Handy–Bessis bounds for a superconducting island with Josephson energy −25 cos φ − 0.4 sin 2φ − 0.4 sin 3φ

A superconducting island has H = 4n² + V in units of its charging energy e²/2C, with V = −25 cos φ − 0.4 sin 2φ − 0.4 sin 3φ. The phase φ has period 2π, and n = −i d/dφ counts Cooper pairs, with no cut-off. V has a local minimum of −25.1 at φ ≈ 0.0784; a local maximum of 25.0 at φ ≈ −3.13. Bound the lowest level, E₀.

Bounds, including derived ones, are rounded outwards (lower ones down, upper ones up). Widths come from the printed numbers.

The lowest state has no node, so cₜ = ∫ψ cos tφ dφ and sₜ = ∫ψ sin tφ dφ are the moments of a positive measure. For a test function h, (H − E)h = R with
  R = −4h″ + (−25 cos φ − 0.4 sin 2φ − 0.4 sin 3φ − E)h.
At E = E₀, ∫Rψ dφ = 0. Taking h = cos tφ and sin tφ gives
  −12.5cₜ₊₁ + [4t² − E]cₜ − 12.5cₜ₋₁ − 0.2sₜ₊₃ − 0.2sₜ₊₂ + 0.2sₜ₋₂ + 0.2sₜ₋₃ = 0
  0.2cₜ₊₃ + 0.2cₜ₊₂ − 0.2cₜ₋₂ − 0.2cₜ₋₃ − 12.5sₜ₊₁ + [4t² − E]sₜ − 12.5sₜ₋₁ = 0
With c₀ = 1, in terms of E, c₁, s₁, c₂, s₂ and c₃,
  s₃ = −2.5E − 62.5c₁ − s₂
  c₄ = c₁ − 20s₁ + 5Es₁ + c₂ + 62.5s₂ − c₃
  s₄ = −62.5 + 2.5E + 82.5c₁ − 5Ec₁ − s₁ − 62.5c₂
  c₅ = 1 − 156.25E − 3906.25c₁ + 82.5s₁ − 5Es₁ − c₂ − 205s₂ + 5Es₂ + c₃
  s₅ = 62.5 − 2.5E − 145c₁ + 5Ec₁ + 142.5c₂ − 5Ec₂ − 62.5c₃

Their Toeplitz matrix must be positive. Where that fails, some h has R > 0, which the integral above forbids at E₀. At E = −18.8,
  h = 7 + 7 cos φ + 0.5 sin φ + 3 cos 2φ + cos 3φ + 0.4 sin 3φ
  h″ = −7 cos φ − 0.5 sin φ − 12 cos 2φ − 9 cos 3φ − 3.6 sin 3φ
  R = 44.02 − 53.08 cos φ + 9.6 sin φ + 4.3 cos 2φ − 15.45 sin 2φ + 17.4 cos 3φ + 17.72 sin 3φ − 12.4 cos 4φ − 7 sin 4φ + 0.08 cos 5φ − 0.8 sin 5φ + 0.08 cos 6φ − 0.2 sin 6φ
R is positive, with minimum 0.39 at φ ≈ 0.0179. As h > 0 too, the local energy E + R/h exceeds E, and E₀ > −18.8 (Barta).
At E = −17.6,
  h = −3.1 − 8 cos φ − 0.4 sin φ − 2 cos 2φ + 0.1 sin 2φ − cos 3φ − 0.3 sin 3φ
  h″ = 8 cos φ + 0.4 sin φ + 8 cos 2φ − 0.4 sin 2φ + 9 cos 3φ + 2.7 sin 3φ
  R = 45.48 − 70.18 cos φ − 8.09 sin φ + 45.38 cos 2φ + 14.95 sin 2φ − 28.68 cos 3φ − 14.49 sin 3φ + 12.44 cos 4φ + 5.75 sin 4φ − 0.04 cos 5φ + 0.6 sin 5φ − 0.06 cos 6φ + 0.2 sin 6φ
R is positive, with minimum 0.55 at φ ≈ 0.620. Here h changes sign at φ ≈ −1.78 and 1.92. Kept only where h < 0, so that hR < 0, the test function is a trial state of energy below E, so E₀ < −17.6.
The table has the best bounds found as more moments are used, each with an exactly checked h. Diagonalization guides the search for E. The interval's width is relative to the first excitation energy, E₁ − E₀ ≈ 13.1.

moments up to | matrix size | E₀ | width | seconds
harmonic 4 | 5 | [−23.2, 0.1] | 1.8 | 0.03
harmonic 6 | 7 | [−18.66, −17.79] | 0.066 | 0.03
harmonic 8 | 9 | [−18.217, −18.191] | 0.0020 | 0.05
harmonic 10 | 11 | [−18.20429, −18.20389] | 3.1×10⁻⁵ | 0.07
harmonic 12 | 13 | [−18.2040949, −18.2040904] | 3.4×10⁻⁷ | 0.1
harmonic 14 | 15 | [−18.2040928, −18.2040926] | 1.5×10⁻⁸ | 0.2

Let E* be the lowest level for V = −12.5 cos φ − 0.4 sin 2φ − 0.4 sin 3φ. With test functions h,
  R = −4h″ + (−12.5 cos φ − 0.4 sin 2φ − 0.4 sin 3φ − E)h
  −6.25cₜ₊₁ + [4t² − E]cₜ − 6.25cₜ₋₁ − 0.2sₜ₊₃ − 0.2sₜ₊₂ + 0.2sₜ₋₂ + 0.2sₜ₋₃ = 0
  0.2cₜ₊₃ + 0.2cₜ₊₂ − 0.2cₜ₋₂ − 0.2cₜ₋₃ − 6.25sₜ₊₁ + [4t² − E]sₜ − 6.25sₜ₋₁ = 0
  s₃ = −2.5E − 31.25c₁ − s₂
  c₄ = c₁ − 20s₁ + 5Es₁ + c₂ + 31.25s₂ − c₃
  s₄ = −31.25 + 2.5E + 51.25c₁ − 5Ec₁ − s₁ − 31.25c₂
At E = −8.1,
  h = 25 + 24 cos φ + 3 sin φ + 8 cos 2φ + cos 3φ + sin 3φ
  h″ = −24 cos φ − 3 sin φ − 32 cos 2φ − 9 cos 3φ − 9 sin 3φ
  R = 52.3 − 72.9 cos φ + 30.1 sin φ + 35.95 cos 2φ − 39.8 sin 2φ − 5.3 cos 3φ + 29.3 sin 3φ − 5.65 cos 4φ − 12.65 sin 4φ + 0.2 cos 5φ − 1.8 sin 5φ + 0.2 cos 6φ − 0.2 sin 6φ
R is positive, with minimum 1.6 at φ ≈ 1.37. Also h > 0, so E* > −8.1.
At E = −7.5,
  h = −14 − 21 cos φ − sin φ − 5 cos 2φ − 0.4 sin 2φ − cos 3φ − 0.6 sin 3φ
  h″ = 21 cos φ + sin φ + 20 cos 2φ + 1.6 sin 2φ + 9 cos 3φ + 5.4 sin 3φ
  R = 26.45 − 34.85 cos φ − 4 sin φ + 20.2 cos 2φ + 10.4 sin 2φ − 12.45 cos 3φ − 13.8 sin 3φ + 5.97 cos 4φ + 8.95 sin 4φ − 0.2 cos 5φ + 1.2 sin 5φ − 0.12 cos 6φ + 0.2 sin 6φ
R is positive, with minimum 0.55 at φ ≈ −0.346. Here h changes sign at φ ≈ −2.25 and 2.45, so E* < −7.5.
Moments up to harmonic 14 put E* in [−7.7840164, −7.7840163], and E* − E₀ in [10.4200762, 10.4200765].